Raising a lower bound with many small moment matrices: 6 electrons in 5 orbitals of alanine with its O5–C4–O6–H13 dihedral at 90°

Alanine (C₃H₇NO₂, SMILES CC(N)C(=O)O, with its heavy atoms numbered from the left), turned about its C4–O6 bond so that the dihedral O5–C4–O6–H13 is 90° (from 1°). Bond lengths in Å: C4–O5 1.20; C4–O6 1.34. We keep 6 electrons in 5 atom-centred combinations of RHF/6-31G orbitals, and freeze the other 42. They are 1 = sp(C4→O6), 2 = sp(O6→C4), 3 = sp(O6), 4 = p(C4), 5 = p(O5).

Let a_p and b_p remove an up and a down electron from orbital p, and E_pq = a_p†a_q + b_p†b_q. Then H = Σ h_pq E_pq + ½ Σ (pq|rs) (E_pq E_rs − δ_qr E_ps) is defined by these rounded integrals, with h_pq = h_qp and (pq|rs) = (qp|rs) = (rs|pq). Any others are set to zero. That can drop small repulsion integrals, apart from their mean field, which we add to h. With that and the rounding, this H is only a model of the active space. Energies are in millihartree.
h11 = −2669, h22 = −3516, h33 = −3296, h44 = −2360, h55 = −2083, h12 = −579, h13 = −89, h14 = −36, h15 = 2, h23 = −291, h24 = −41, h34 = −86, h35 = −6, h45 = −140
(11|11) = 800, (11|22) = 554, (11|33) = 395, (11|44) = 625, (11|55) = 366, (22|22) = 1044, (22|33) = 732, (22|44) = 412, (22|55) = 261, (33|33) = 910, (33|44) = 323, (33|55) = 215, (44|44) = 644, (44|55) = 370, (55|55) = 809
(12|12) = 17, (13|13) = 11, (14|14) = 63, (15|15) = 2, (23|23) = 59, (24|24) = 2, (34|34) = 3, (45|45) = 5
(11|12) = 36, (11|13) = −50, (11|14) = −3, (11|15) = 3, (11|23) = 31, (11|24) = 5, (11|34) = −4, (11|35) = 3, (11|45) = −14, (22|12) = 15, (22|14) = 5, (22|23) = 60, (22|24) = 6, (22|34) = −5, (22|35) = 8, (22|45) = −11, (33|12) = −14, (33|13) = 35, (33|14) = 16, (33|15) = −2, (33|23) = 16, (33|24) = −3, (33|25) = 5, (33|34) = −11, (33|35) = 8, (33|45) = −8, (44|12) = 10, (44|13) = −36, (44|14) = −3, (44|15) = 2, (44|23) = 21, (44|24) = 4, (44|34) = −8, (44|35) = 2, (44|45) = −8, (55|12) = −12, (55|13) = −15, (55|23) = 10, (55|24) = 2, (55|34) = −5, (55|35) = 4, (55|45) = −14
(12|13) = −5, (12|23) = 6, (12|34) = 2, (13|14) = 6, (13|23) = −8, (14|15) = −5, (14|23) = 10, (14|24) = 2, (14|34) = −8, (23|25) = 2, (23|34) = −5, (23|35) = 3

E₀ is the lowest energy of this finite-basis H for 6 electrons with total spin 0. ⟨H⟩ is linear in the moments γ_pq = ⟨E_pq⟩ and Γ(pq|rs) = ⟨E_pq E_rs⟩ − δ_qr γ_ps, the spin-free one- and two-electron reduced density matrices (RDMs). As H is real, we can take the state to be real, with γ_pq = γ_qp and Γ(pq|rs) = Γ(rs|pq) = Γ(qp|sr). Minimizing ⟨H⟩ over all values of the moments that meet a chosen set of necessary conditions is a semidefinite program, and gives a lower bound (the variational 2-RDM method, or bootstrap).

Our operators are the excitations E_pq, the triplet excitations M_pq = √6 b_p†a_q, the singlet pairs S_pq = b_q a_p + b_p a_q, the triplet pairs T_pq = √6 a_q a_p, the hole pairs S† and T†, and c_p = √2 a_p and c†. The square roots only clear fractions. Averaging a state over all directions of its spin leaves γ and Γ unchanged, so we always do so, for trial states too. Then γ and Γ determine the averages of our operators' products, through ⟨a_p†a_q⟩ = γ_pq/2, ⟨a_p†b_r†b_s a_q⟩ = [2Γ(pq|rs) + Γ(ps|rq)]/6 and ⟨a_p†a_r†a_s a_q⟩ = [Γ(pq|rs) − Γ(ps|rq)]/6, and the same with a and b exchanged.

The N-representability conditions that we impose are:
- Sum rules, two for the number of electrons and one for the total spin: Σ γ_pp = 6, Σ_r Γ(pq|rr) = 5γ_pq and Σ_r Γ(pr|rq) = −γ_pq.
- The square O†O has ⟨O†O⟩ ≥ 0 for every real combination O of the operators in a chosen basis, so that their moment matrix ⟨A†B⟩ is positive semidefinite. It has a block for each type of operator, and the constant 1 counts as type E. Complete blocks give the P (S, T), Q (S†, T†) and G (E, M) conditions.

For a cubic operator O, the three-body terms cancel in the anticommutator {O†, O} = O†O + OO†, which we take as its square. So ⟨{O†, O}⟩ ≥ 0 is one more condition on the same moments (Erdahl). Cubic operators in the basis get blocks of their own, with entries ⟨{A†, B}⟩. The blocks Ec and Ma hold the products E_pq c_r (spin 1/2) and M_pq a_r (spin 3/2), and if complete they give the T2 condition. Sc and Ta hold S_pq c_r (spin 1/2) and T_pq a_r (spin 3/2), and give T1. Not all are independent, as S_pq c_r + S_qr c_p + S_rp c_q = 0.

This H is small enough to diagonalize, so we do that first. To make a trial state, we take the main kets of the exact lowest state, and optimize and round their amplitudes. This trial state, which we don't normalize, gives an upper bound. In its kets, pq creates the singlet pair a_p†b_q† + a_q†b_p†, and pp creates a_p†b_p†.
ψ = 1000|22 33 55⟩ + 972|22 33 45⟩ + 905|12 33 55⟩ + 858|12 33 45⟩ + 596|11 33 55⟩ + 523|11 33 45⟩ + 413|22 33 44⟩ + 341|12 33 44⟩ + 255|22 34 55⟩ − 230|22 35 44⟩ + 202|11 33 44⟩ + 183|12 34 55⟩ − 155|12 35 44⟩ + 90|11 34 55⟩ − 73|11 35 44⟩ + 35|14 25 33⟩ + 35|22 44 55⟩ − 33|11 22 55⟩ − 32|13 22 55⟩ − 30|11 23 45⟩ − 27|11 22 45⟩ − 26|24 33 55⟩ + 24|25 33 44⟩ − 22|15 22 33⟩ − 21|33 44 55⟩ + 19|12 44 55⟩ − 16|11 23 44⟩ + 15|11 25 33⟩ + 14|14 23 55⟩ − 11|11 23 55⟩ − 10|11 22 44⟩ − 10|14 33 55⟩ + 10|15 33 44⟩ − 9|11 24 55⟩ + 9|15 22 34⟩ − 8|11 22 33⟩ + 8|11 25 44⟩ + 8|11 44 55⟩ − 8|15 22 44⟩ − 7|11 25 34⟩ + 7|14 22 55⟩ + 6|11 22 35⟩ + 6|13 22 44⟩ − 6|14 22 33⟩ − 6|15 23 44⟩ + 5|11 24 33⟩
Its energy is U ≈ −11825.662, and its correlation energy, counted from the determinant of its most occupied natural orbitals, is 46. The orbitals hold 0.75, 1.25, 1.95, 0.75 and 1.31 electrons, each rounded separately. By the gap we mean U minus the lower bound, and by a gain or loss a rise or fall of the lower bound. We also use E₀ to judge our progress and decide when to stop.

We start with every linear and quadratic operator in the basis. The bound is then −11826.792.

Small matrices are cheaper than large ones, so instead of enlarging that basis we now choose small sets of operators of one type, and require each set's own moment matrix to be positive semidefinite. Sets may overlap. A step can start a new set, extend one, or merge two, and its cost is the number of new entries below the diagonal. At each step we look for moves that would rule out the current minimizer, and shortlist them by cheap estimates that use ψ. We try each candidate by solving again, and keep the one that gains most for its cost. Those that we show or work through are picked afterwards: the best of each sort of move, and a random sample of the others. Choices are made before rounding, and ties or very near ties are broken arbitrarily. Gains, losses and computed bounds follow from the rounded gaps, so a very small gain or loss shows as zero. Moments, matrix entries, weights and other diagnostics are each rounded from unrounded values, so they can disagree in the last digits, or show as zero when small. Numbers are computed in floating point unless they are called proved. Proved bounds are rounded outwards, and the windows between them come from the printed numbers, as do percentages. By the minimizer we mean the optimal moments, taken near their analytic centre if they aren't unique.

Steps 1 to 15, showing only what we keep:
step | gap | choice | cost | gain
1 | 1.130 | start {M11a2, M41a2, M42a4} | 3 | 0.025
2 | 1.105 | add M11a3 to {M11a2, M41a2, M42a4} | 3 | 0.016
3 | 1.089 | start {M21a2, M21a3, M51a5} | 3 | 0.034
4 | 1.055 | add M12a4 to {M21a2, M21a3, M51a5} | 3 | 0.034
5 | 1.021 | add M31a3 to {M12a4, M21a2, M21a3, M51a5} | 4 | 0.021
6 | 1.000 | add M52a4 to {M12a4, M21a2, M21a3, M31a3, M51a5} | 5 | 0.051
7 | 0.949 | add M51a3 to {M12a4, M21a2, M21a3, M31a3, M51a5, M52a4} | 6 | 0.081
8 | 0.868 | add M42a5 to {M12a4, M21a2, M21a3, M31a3, M51a3, M51a5, M52a4} | 7 | 0.064
9 | 0.804 | add M31a4 to {M12a4, M21a2, M21a3, M31a3, M42a5, M51a3, M51a5, M52a4} | 8 | 0.020
10 | 0.784 | add M42a4 to {M12a4, M21a2, M21a3, M31a3, M31a4, M42a5, M51a3, M51a5, M52a4} | 9 | 0.032
11 | 0.752 | start {S25c1, S35c4, S44c5, S55c4} | 6 | 0.017
12 | 0.735 | start {M23a5, M24a5, M51a5, M52a4} | 6 | 0.026
13 | 0.709 | add M11a5 to {M23a5, M24a5, M51a5, M52a4} | 4 | 0.034
14 | 0.675 | add M13a5 to {M11a5, M23a5, M24a5, M51a5, M52a4} | 5 | 0.035
15 | 0.640 | add M33a4 to {M11a5, M13a5, M23a5, M24a5, M51a5, M52a4} | 6 | 0.032

The dual solution is a certificate: it writes ⟨H⟩ as the bound plus nonnegative terms, such as weighted squares. A term's slack is its value in ψ, so the slacks add up to the gap and show where the bound, or ψ, falls short. In a tight certificate, an operator's square can therefore have a large weight only if the operator nearly annihilates ψ. A certificate's split into squares isn't unique, so squares that we quote in different places can come from different splits.

Step 16. The gap is 0.608. We try 25 candidates, and show 7.
Slack in each block or other part of the certificate, leaving out any that rounds to zero: E 0.21, M 0.08, S 0.01, S† 0.10, T† 0.07, Ma 0.14.
Terms with most slack, taking at most one from each block: the square of E22 − 0.94 E21 − 0.67 E11 + 0.6 + … with weight 203 has 0.08; the square of M21a2 − 0.18 M51a5 + 0.12 M52a4 − 0.1 M42a5 + … with weight 153 has 0.07; the square of M24a5 − 0.26 M23a5 − 0.07 M13a5 − 0.05 M52a4 + … with weight 132 has 0.07.
candidate | a violated O | ⟨{O†, O}⟩ | in ψ | cost | gain
merge {M12a4, M21a2, M21a3, M31a3, M31a4, M42a4, M42a5, M51a3, M51a5, M52a4} and {M11a5, M13a5, M23a5, M24a5, M33a4, M51a5, M52a4} | (no short one found with round coefficients and a sizeable violation) | – | – | 40 | 0.052
add M21a4 to {M12a4, M21a2, M21a3, M31a3, M31a4, M42a4, M42a5, M51a3, M51a5, M52a4} | (no short one found with round coefficients and a sizeable violation) | – | – | 10 | 0.013
add M11a4 to {M11a5, M13a5, M23a5, M24a5, M33a4, M51a5, M52a4} | (no short one found with round coefficients and a sizeable violation) | – | – | 7 | 0.006
add M42a4 to {M11a5, M13a5, M23a5, M24a5, M33a4, M51a5, M52a4} | (no short one found with round coefficients and a sizeable violation) | – | – | 7 | 0.009
add M51a3 to {M11a5, M13a5, M23a5, M24a5, M33a4, M51a5, M52a4} | (no short one found with round coefficients and a sizeable violation) | – | – | 7 | 0.027
add M51a4 to {M11a5, M13a5, M23a5, M24a5, M33a4, M51a5, M52a4} | (no short one found with round coefficients and a sizeable violation) | – | – | 7 | 0.015
add S14c5 to {S25c1, S35c4, S44c5, S55c4} | S55c4 + 0.8 S44c5 + 0.13 S35c4 − 0.05 S25c1 − 0.03 S14c5 | −0.00062 | 0.00092 | 4 | 0.001
We add M51a3 to {M11a5, M13a5, M23a5, M24a5, M33a4, M51a5, M52a4}.

Step 17. The gap is 0.581. We try 24 candidates, and show 5.
The minimizer has Γ(11|15) = −0.0024 (−0.0032 in ψ; coefficient 6 in ⟨H⟩, counting every term with this moment) and Γ(15|22) = −0.0077 (−0.0087 in ψ; coefficient 0 in ⟨H⟩). For A = M51a2, B = M11a2, C = M42a4 and D = M11a3,
⟨{A†, A}⟩ = 3γ55 + Γ(11|22) − 2Γ(11|55) − Γ(12|21) − Γ(15|51) − 2Γ(22|55) − Γ(25|52) = 0.00123
⟨{A†, B}⟩ = 3γ15 − 3Γ(11|15) − Γ(12|25) − 2Γ(15|22) = −0.000453, ⟨{B†, B}⟩ = 3γ11 − 3Γ(11|11) − Γ(11|22) − 2Γ(12|21) = 0.00265
⟨{A†, C}⟩ = 2Γ(14|45) + Γ(15|44) = −0.0225, ⟨{B†, C}⟩ = Γ(11|44) + 2Γ(14|41) = −0.0472, ⟨{C†, C}⟩ = 3γ44 − Γ(22|44) − 2Γ(24|42) − 3Γ(44|44) = 1.761
⟨{A†, D}⟩ = −Γ(13|25) − 2Γ(15|23) = 0.0061, ⟨{B†, D}⟩ = −Γ(11|23) − 2Γ(12|31) = 0.0217, ⟨{C†, D}⟩ = 0, ⟨{D†, D}⟩ = 3γ11 − 3Γ(11|11) − Γ(11|33) − 2Γ(13|31) = 1.60
So O = A + 0.9B + 0.04C − 0.02D has ⟨{O†, O}⟩ = −0.00020, against 0.0027 in ψ.
candidate | a violated O | ⟨{O†, O}⟩ | in ψ | cost | gain
merge {M12a4, M21a2, M21a3, M31a3, M31a4, M42a4, M42a5, M51a3, M51a5, M52a4} and {M11a5, M13a5, M23a5, M24a5, M33a4, M51a3, M51a5, M52a4} | (no short one found with round coefficients and a sizeable violation) | – | – | 35 | 0.025
add M51a2 to {M11a2, M11a3, M41a2, M42a4} | M11a2 + 0.9 M51a2 − 0.2 M41a2 + 0.04 M42a4 − 0.02 M11a3 | −0.00046 | 0.0025 | 4 | 0.000
add M21a4 to {M12a4, M21a2, M21a3, M31a3, M31a4, M42a4, M42a5, M51a3, M51a5, M52a4} | (no short one found with round coefficients and a sizeable violation) | – | – | 10 | 0.013
add S44c1 to {S25c1, S35c4, S44c5, S55c4} | S55c4 + 0.84 S44c5 + 0.12 S35c4 − 0.04 S25c1 − 0.02 S44c1 | −0.00037 | 0.0010 | 4 | 0.000
add S44c2 to {S25c1, S35c4, S44c5, S55c4} | S55c4 + 0.8 S44c5 + 0.13 S35c4 − 0.04 S25c1 + 0.02 S44c2 | −0.00058 | 0.00071 | 4 | 0.000
We add M21a4 to {M12a4, M21a2, M21a3, M31a3, M31a4, M42a4, M42a5, M51a3, M51a5, M52a4}.

Step 18. The gap is 0.568. We try 22 candidates, and show 7.
candidate | a violated O | ⟨{O†, O}⟩ | in ψ | cost | gain
merge {M11a5, M13a5, M23a5, M24a5, M33a4, M51a3, M51a5, M52a4} and {M12a4, M21a2, M21a3, M21a4, M31a3, M31a4, M42a4, M42a5, M51a3, M51a5, M52a4} | (no short one found with round coefficients and a sizeable violation) | – | – | 40 | 0.041
add M21a4 to {M11a5, M13a5, M23a5, M24a5, M33a4, M51a3, M51a5, M52a4} | (no short one found with round coefficients and a sizeable violation) | – | – | 8 | 0.011
add M23a4 to {M11a5, M13a5, M23a5, M24a5, M33a4, M51a3, M51a5, M52a4} | (no short one found with round coefficients and a sizeable violation) | – | – | 8 | 0.008
add M51a2 to {M11a5, M13a5, M23a5, M24a5, M33a4, M51a3, M51a5, M52a4} | (no short one found with round coefficients and a sizeable violation) | – | – | 8 | 0.008
add M12a3 to {M12a4, M21a2, M21a3, M21a4, M31a3, M31a4, M42a4, M42a5, M51a3, M51a5, M52a4} | (no short one found with round coefficients and a sizeable violation) | – | – | 11 | 0.058
add M31a2 to {M12a4, M21a2, M21a3, M21a4, M31a3, M31a4, M42a4, M42a5, M51a3, M51a5, M52a4} | (no short one found with round coefficients and a sizeable violation) | – | – | 11 | 0.009
add M32a4 to {M12a4, M21a2, M21a3, M21a4, M31a3, M31a4, M42a4, M42a5, M51a3, M51a5, M52a4} | (no short one found with round coefficients and a sizeable violation) | – | – | 11 | 0.008
We add M12a3 to {M12a4, M21a2, M21a3, M21a4, M31a3, M31a4, M42a4, M42a5, M51a3, M51a5, M52a4}.

Step 19. The gap is 0.510. We try 21 candidates, and show 8.
candidate | a violated O | ⟨{O†, O}⟩ | in ψ | cost | gain
merge {M11a5, M13a5, M23a5, M24a5, M33a4, M51a3, M51a5, M52a4} and {M12a3, M12a4, M21a2, M21a3, M21a4, M31a3, M31a4, M42a4, M42a5, M51a3, M51a5, M52a4} | (no short one found with round coefficients and a sizeable violation) | – | – | 45 | 0.036
add M21a5 to {M11a5, M13a5, M23a5, M24a5, M33a4, M51a3, M51a5, M52a4} | (no short one found with round coefficients and a sizeable violation) | – | – | 8 | 0.010
add M22a3 to {M11a5, M13a5, M23a5, M24a5, M33a4, M51a3, M51a5, M52a4} | (no short one found with round coefficients and a sizeable violation) | – | – | 8 | 0.003
add M22a4 to {M11a5, M13a5, M23a5, M24a5, M33a4, M51a3, M51a5, M52a4} | (no short one found with round coefficients and a sizeable violation) | – | – | 8 | 0.012
add M34a5 to {M11a5, M13a5, M23a5, M24a5, M33a4, M51a3, M51a5, M52a4} | (no short one found with round coefficients and a sizeable violation) | – | – | 8 | 0.005
add M34a5 to {M12a3, M12a4, M21a2, M21a3, M21a4, M31a3, M31a4, M42a4, M42a5, M51a3, M51a5, M52a4} | (no short one found with round coefficients and a sizeable violation) | – | – | 12 | 0.018
add S44c2 to {S25c1, S35c4, S44c5, S55c4} | S55c4 + 0.83 S44c5 + 0.12 S35c4 − 0.05 S25c1 + 0.03 S44c2 | −0.0010 | 0.0010 | 4 | 0.000
add S45c1 to {S25c1, S35c4, S44c5, S55c4} | S55c4 + 0.8 S44c5 + 0.13 S35c4 − 0.05 S25c1 + 0.02 S45c1 | −0.00072 | 0.00092 | 4 | 0.000
We add M22a4 to {M11a5, M13a5, M23a5, M24a5, M33a4, M51a3, M51a5, M52a4}.

Step 20. The gap is 0.498. We try 21 candidates, and show 5.
candidate | a violated O | ⟨{O†, O}⟩ | in ψ | cost | gain
merge {M12a3, M12a4, M21a2, M21a3, M21a4, M31a3, M31a4, M42a4, M42a5, M51a3, M51a5, M52a4} and {M11a5, M13a5, M22a4, M23a5, M24a5, M33a4, M51a3, M51a5, M52a4} | (no short one found with round coefficients and a sizeable violation) | – | – | 54 | 0.031
add M22a4 to {M12a3, M12a4, M21a2, M21a3, M21a4, M31a3, M31a4, M42a4, M42a5, M51a3, M51a5, M52a4} | (no short one found with round coefficients and a sizeable violation) | – | – | 12 | 0.006
add M34a5 to {M12a3, M12a4, M21a2, M21a3, M21a4, M31a3, M31a4, M42a4, M42a5, M51a3, M51a5, M52a4} | (no short one found with round coefficients and a sizeable violation) | – | – | 12 | 0.019
add M51a2 to {M12a3, M12a4, M21a2, M21a3, M21a4, M31a3, M31a4, M42a4, M42a5, M51a3, M51a5, M52a4} | M51a2 − 0.2 M21a3 − 0.11 M12a3 + 0.08 M52a4 − 0.05 M51a5 − 0.02 M21a4 | −0.00043 | 0.0012 | 12 | 0.005
add S44c2 to {S25c1, S35c4, S44c5, S55c4} | S55c4 + 0.8 S44c5 + 0.13 S35c4 − 0.04 S25c1 + 0.02 S44c2 | −0.00070 | 0.00071 | 4 | 0.001
We add M34a5 to {M12a3, M12a4, M21a2, M21a3, M21a4, M31a3, M31a4, M42a4, M42a5, M51a3, M51a5, M52a4}.

Step 21. The gap is 0.479. We try 21 candidates, and show 5.
candidate | a violated O | ⟨{O†, O}⟩ | in ψ | cost | gain
merge {M11a5, M13a5, M22a4, M23a5, M24a5, M33a4, M51a3, M51a5, M52a4} and {M12a3, M12a4, M21a2, M21a3, M21a4, M31a3, M31a4, M34a5, M42a4, M42a5, M51a3, M51a5, M52a4} | (no short one found with round coefficients and a sizeable violation) | – | – | 60 | 0.035
add M11a2 to {M11a5, M13a5, M22a4, M23a5, M24a5, M33a4, M51a3, M51a5, M52a4} | (no short one found with round coefficients and a sizeable violation) | – | – | 9 | 0.009
add M23a4 to {M11a5, M13a5, M22a4, M23a5, M24a5, M33a4, M51a3, M51a5, M52a4} | (no short one found with round coefficients and a sizeable violation) | – | – | 9 | 0.008
add M51a4 to {M12a3, M12a4, M21a2, M21a3, M21a4, M31a3, M31a4, M34a5, M42a4, M42a5, M51a3, M51a5, M52a4} | (no short one found with round coefficients and a sizeable violation) | – | – | 13 | 0.009
add S14c5 to {S25c1, S35c4, S44c5, S55c4} | S55c4 + 0.8 S44c5 + 0.13 S35c4 − 0.04 S25c1 − 0.03 S14c5 | −0.00057 | 0.00077 | 4 | 0.000
We add M11a2 to {M11a5, M13a5, M22a4, M23a5, M24a5, M33a4, M51a3, M51a5, M52a4}.

Step 22. The gap is 0.470. We try 22 candidates, and show 5.
candidate | a violated O | ⟨{O†, O}⟩ | in ψ | cost | gain
merge {M12a3, M12a4, M21a2, M21a3, M21a4, M31a3, M31a4, M34a5, M42a4, M42a5, M51a3, M51a5, M52a4} and {M11a2, M11a5, M13a5, M22a4, M23a5, M24a5, M33a4, M51a3, M51a5, M52a4} | (no short one found with round coefficients and a sizeable violation) | – | – | 70 | 0.043
add M51a4 to {M12a3, M12a4, M21a2, M21a3, M21a4, M31a3, M31a4, M34a5, M42a4, M42a5, M51a3, M51a5, M52a4} | (no short one found with round coefficients and a sizeable violation) | – | – | 13 | 0.011
add M31a2 to {M11a2, M11a5, M13a5, M22a4, M23a5, M24a5, M33a4, M51a3, M51a5, M52a4} | (no short one found with round coefficients and a sizeable violation) | – | – | 10 | 0.005
add M42a4 to {M11a2, M11a5, M13a5, M22a4, M23a5, M24a5, M33a4, M51a3, M51a5, M52a4} | (no short one found with round coefficients and a sizeable violation) | – | – | 10 | 0.005
add S14c5 to {S25c1, S35c4, S44c5, S55c4} | S55c4 + 0.8 S44c5 + 0.13 S35c4 − 0.04 S25c1 − 0.03 S14c5 | −0.00053 | 0.00077 | 4 | 0.000
We add M51a4 to {M12a3, M12a4, M21a2, M21a3, M21a4, M31a3, M31a4, M34a5, M42a4, M42a5, M51a3, M51a5, M52a4}.

Step 23. The gap is 0.459. We try 19 candidates, and show 3.
candidate | a violated O | ⟨{O†, O}⟩ | in ψ | cost | gain
merge {M11a2, M11a5, M13a5, M22a4, M23a5, M24a5, M33a4, M51a3, M51a5, M52a4} and {M12a3, M12a4, M21a2, M21a3, M21a4, M31a3, M31a4, M34a5, M42a4, M42a5, M51a3, M51a4, M51a5, M52a4} | (no short one found with round coefficients and a sizeable violation) | – | – | 77 | 0.053
add M34a5 to {M11a2, M11a5, M13a5, M22a4, M23a5, M24a5, M33a4, M51a3, M51a5, M52a4} | (no short one found with round coefficients and a sizeable violation) | – | – | 10 | 0.008
add M32a4 to {M12a3, M12a4, M21a2, M21a3, M21a4, M31a3, M31a4, M34a5, M42a4, M42a5, M51a3, M51a4, M51a5, M52a4} | (no short one found with round coefficients and a sizeable violation) | – | – | 14 | 0.004
We add M34a5 to {M11a2, M11a5, M13a5, M22a4, M23a5, M24a5, M33a4, M51a3, M51a5, M52a4}.

Step 24. The gap is 0.451. We try 19 candidates, and show 7.
Slack by part: E 0.168, M 0.058, S 0.017, S† 0.081, T† 0.060, Ma 0.067.
Terms with most slack: the square of E22 − 0.9 E21 − 0.63 E11 + 0.53 E12 + … with weight 210 has 0.07; the square of S55† − 0.53 S44† − 0.32 S35† − 0.28 S12† + … with weight 34 has 0.040; the square of M21a2 + 0.23 M34a5 − 0.15 M51a5 + 0.13 M52a4 + … with weight 161 has 0.040.
candidate | a violated O | ⟨{O†, O}⟩ | in ψ | cost | gain
merge {M11a2, M11a3, M41a2, M42a4} and {M12a3, M12a4, M21a2, M21a3, M21a4, M31a3, M31a4, M34a5, M42a4, M42a5, M51a3, M51a4, M51a5, M52a4} | (no short one found with round coefficients and a sizeable violation) | – | – | 39 | 0.023
add M11a2 to {M12a3, M12a4, M21a2, M21a3, M21a4, M31a3, M31a4, M34a5, M42a4, M42a5, M51a3, M51a4, M51a5, M52a4} | (no short one found with round coefficients and a sizeable violation) | – | – | 14 | 0.011
add M11a3 to {M12a3, M12a4, M21a2, M21a3, M21a4, M31a3, M31a4, M34a5, M42a4, M42a5, M51a3, M51a4, M51a5, M52a4} | (no short one found with round coefficients and a sizeable violation) | – | – | 14 | 0.004
add M51a2 to {M12a3, M12a4, M21a2, M21a3, M21a4, M31a3, M31a4, M34a5, M42a4, M42a5, M51a3, M51a4, M51a5, M52a4} | M51a2 − 0.3 M21a2 − 0.13 M21a3 − 0.07 M12a3 + 0.02 M51a3 − 0.02 M51a4 | −0.00026 | 0.0013 | 14 | 0.005
add M23a4 to {M11a2, M11a5, M13a5, M22a4, M23a5, M24a5, M33a4, M34a5, M51a3, M51a5, M52a4} | (no short one found with round coefficients and a sizeable violation) | – | – | 11 | 0.009
add S15c4 to {S25c1, S35c4, S44c5, S55c4} | S55c4 + 0.8 S44c5 + 0.13 S35c4 − 0.04 S25c1 − 0.03 S15c4 | −0.00049 | 0.00079 | 4 | 0.001
add S44c2 to {S25c1, S35c4, S44c5, S55c4} | S55c4 + 0.8 S44c5 + 0.13 S35c4 − 0.04 S25c1 + 0.02 S44c2 | −0.00064 | 0.00071 | 4 | 0.001
We add M11a2 to {M12a3, M12a4, M21a2, M21a3, M21a4, M31a3, M31a4, M34a5, M42a4, M42a5, M51a3, M51a4, M51a5, M52a4}.

Step 25. The gap is 0.440. We try 19 candidates, and show 4.
candidate | a violated O | ⟨{O†, O}⟩ | in ψ | cost | gain
merge {M11a2, M11a3, M41a2, M42a4} and {M11a2, M12a3, M12a4, M21a2, M21a3, M21a4, M31a3, M31a4, M34a5, M42a4, M42a5, M51a3, M51a4, M51a5, M52a4} | (no short one found with round coefficients and a sizeable violation) | – | – | 26 | 0.012
add M51a2 to {M11a2, M12a3, M12a4, M21a2, M21a3, M21a4, M31a3, M31a4, M34a5, M42a4, M42a5, M51a3, M51a4, M51a5, M52a4} | M51a2 − 0.2 M21a3 − 0.11 M12a3 + 0.07 M52a4 − 0.04 M51a5 − 0.02 M21a4 | −0.00021 | 0.0012 | 15 | 0.004
add S11c4 to {S25c1, S35c4, S44c5, S55c4} | S55c4 + 0.82 S44c5 + 0.13 S35c4 − 0.07 S25c1 − 0.02 S11c4 | −0.00030 | 0.0013 | 4 | 0.001
add S44c2 to {S25c1, S35c4, S44c5, S55c4} | S55c4 + 0.8 S44c5 + 0.13 S35c4 − 0.04 S25c1 + 0.02 S44c2 | −0.00067 | 0.00071 | 4 | 0.004
We add S44c2 to {S25c1, S35c4, S44c5, S55c4}.

Steps 26 to 33, showing only what we keep:
step | gap | choice | cost | gain
26 | 0.436 | add M23a4 to {M11a2, M11a5, M13a5, M22a4, M23a5, M24a5, M33a4, M34a5, M51a3, M51a5, M52a4} | 11 | 0.010
27 | 0.426 | add M11a3 to {M11a2, M12a3, M12a4, M21a2, M21a3, M21a4, M31a3, M31a4, M34a5, M42a4, M42a5, M51a3, M51a4, M51a5, M52a4} | 15 | 0.010
28 | 0.416 | add M13a4 to {M11a2, M11a5, M13a5, M22a4, M23a4, M23a5, M24a5, M33a4, M34a5, M51a3, M51a5, M52a4} | 12 | 0.009
29 | 0.407 | add S11c5 to {S25c1, S35c4, S44c2, S44c5, S55c4} | 5 | 0.004
30 | 0.403 | merge {M11a2, M11a3, M12a3, M12a4, M21a2, M21a3, M21a4, M31a3, M31a4, M34a5, M42a4, M42a5, M51a3, M51a4, M51a5, M52a4} and {M11a2, M11a5, M13a4, M13a5, M22a4, M23a4, M23a5, M24a5, M33a4, M34a5, M51a3, M51a5, M52a4} | 88 | 0.041
31 | 0.362 | add M14a5 to {M11a2, M11a3, M11a5, M12a3, M12a4, M13a4, M13a5, M21a2, M21a3, M21a4, M22a4, M23a4, M23a5, M24a5, M31a3, M31a4, M33a4, M34a5, M42a4, M42a5, M51a3, M51a4, M51a5, M52a4} | 24 | 0.031
32 | 0.331 | add M22a3 to {M11a2, M11a3, M11a5, M12a3, M12a4, M13a4, M13a5, M14a5, M21a2, M21a3, M21a4, M22a4, M23a4, M23a5, M24a5, M31a3, M31a4, M33a4, M34a5, M42a4, M42a5, M51a3, M51a4, M51a5, M52a4} | 25 | 0.018
33 | 0.313 | add M22a5 to {M11a2, M11a3, M11a5, M12a3, M12a4, M13a4, M13a5, M14a5, M21a2, M21a3, M21a4, M22a3, M22a4, M23a4, M23a5, M24a5, M31a3, M31a4, M33a4, M34a5, M42a4, M42a5, M51a3, M51a4, M51a5, M52a4} | 26 | 0.025

We stop here to keep the program small. We end with 3 sets and 372 entries, for which the bound is −11825.950 and the gap is 0.288:
set | loss if removed
M11a2, M11a3, M41a2, M42a4 | 0.000
M11a2, M11a3, M11a5, M12a3, M12a4, M13a4, M13a5, M14a5, M21a2, M21a3, M21a4, M22a3, M22a4, M22a5, M23a4, M23a5, M24a5, M31a3, M31a4, M33a4, M34a5, M42a4, M42a5, M51a3, M51a4, M51a5, M52a4 | 0.740
S11c5, S25c1, S35c4, S44c2, S44c5, S55c4 | 0.001
Merging all the sets of each type would take 393 entries and leave a gap of 0.266.

Completing every cubic block would leave a gap of 0.018.

The sum-of-squares certificate for the conditions that we chose, rounded to rational numbers and verified in exact arithmetic, proves E₀ ≥ −11825.950. These are some of its main squares:
weight | operator | slack
220 | E21 + 0.95 E11 − 0.81 E22 − 0.99 + … | 0.047
136 | M24a5 − 0.21 M23a5 − 0.13 M21a3 − 0.11 M11a2 + … | 0.019
106 | M21a2 − 0.26 M14a5 + 0.23 M34a5 + 0.16 M52a4 + … | 0.021
33 | M14a5 − 0.35 M11a2 − 0.34 M21a3 + 0.25 M23a5 + … | 0.011
31 | M11a5 + 0.94 M22a5 − 0.6 M11a2 + 0.54 M22a3 + … | 0.008
17 | M34a5 − 0.82 M21a3 + 0.61 M22a3 + 0.57 M11a2 + … | 0.011
To see why M14a5 and M23a5 go together, note that M14a5|22 34 55⟩ = −M23a5|12 33 55⟩. These kets have amplitudes 255 and 905 in ψ, so they cancel in M14a5 + 0.28 M23a5. Its square averages to 0.0020 in ψ, against 0.12 for M14a5 alone.
Note that M11a5|12 33 55⟩ = −M22a5|12 33 55⟩. So this ket of ψ is annihilated by M11a5 + M22a5. Its square averages to 0.005 in ψ, against 1.6 for M11a5 alone.
Note that M21a3|11 33 45⟩ = M22a3|12 33 45⟩. These kets have amplitudes 523 and 858 in ψ, so they cancel in M21a3 − 0.61 M22a3. Its square averages to 0.16 in ψ, against 0.70 for M21a3 alone.

With the trial state, we have proved −11825.950 ≤ E₀ ≤ −11825.662, a window of 0.288, or 0.63% of ψ's correlation energy. Our earlier diagonalization gave E₀ ≈ −11825.679, so the lower bound is off by 0.271 and the upper by 0.017.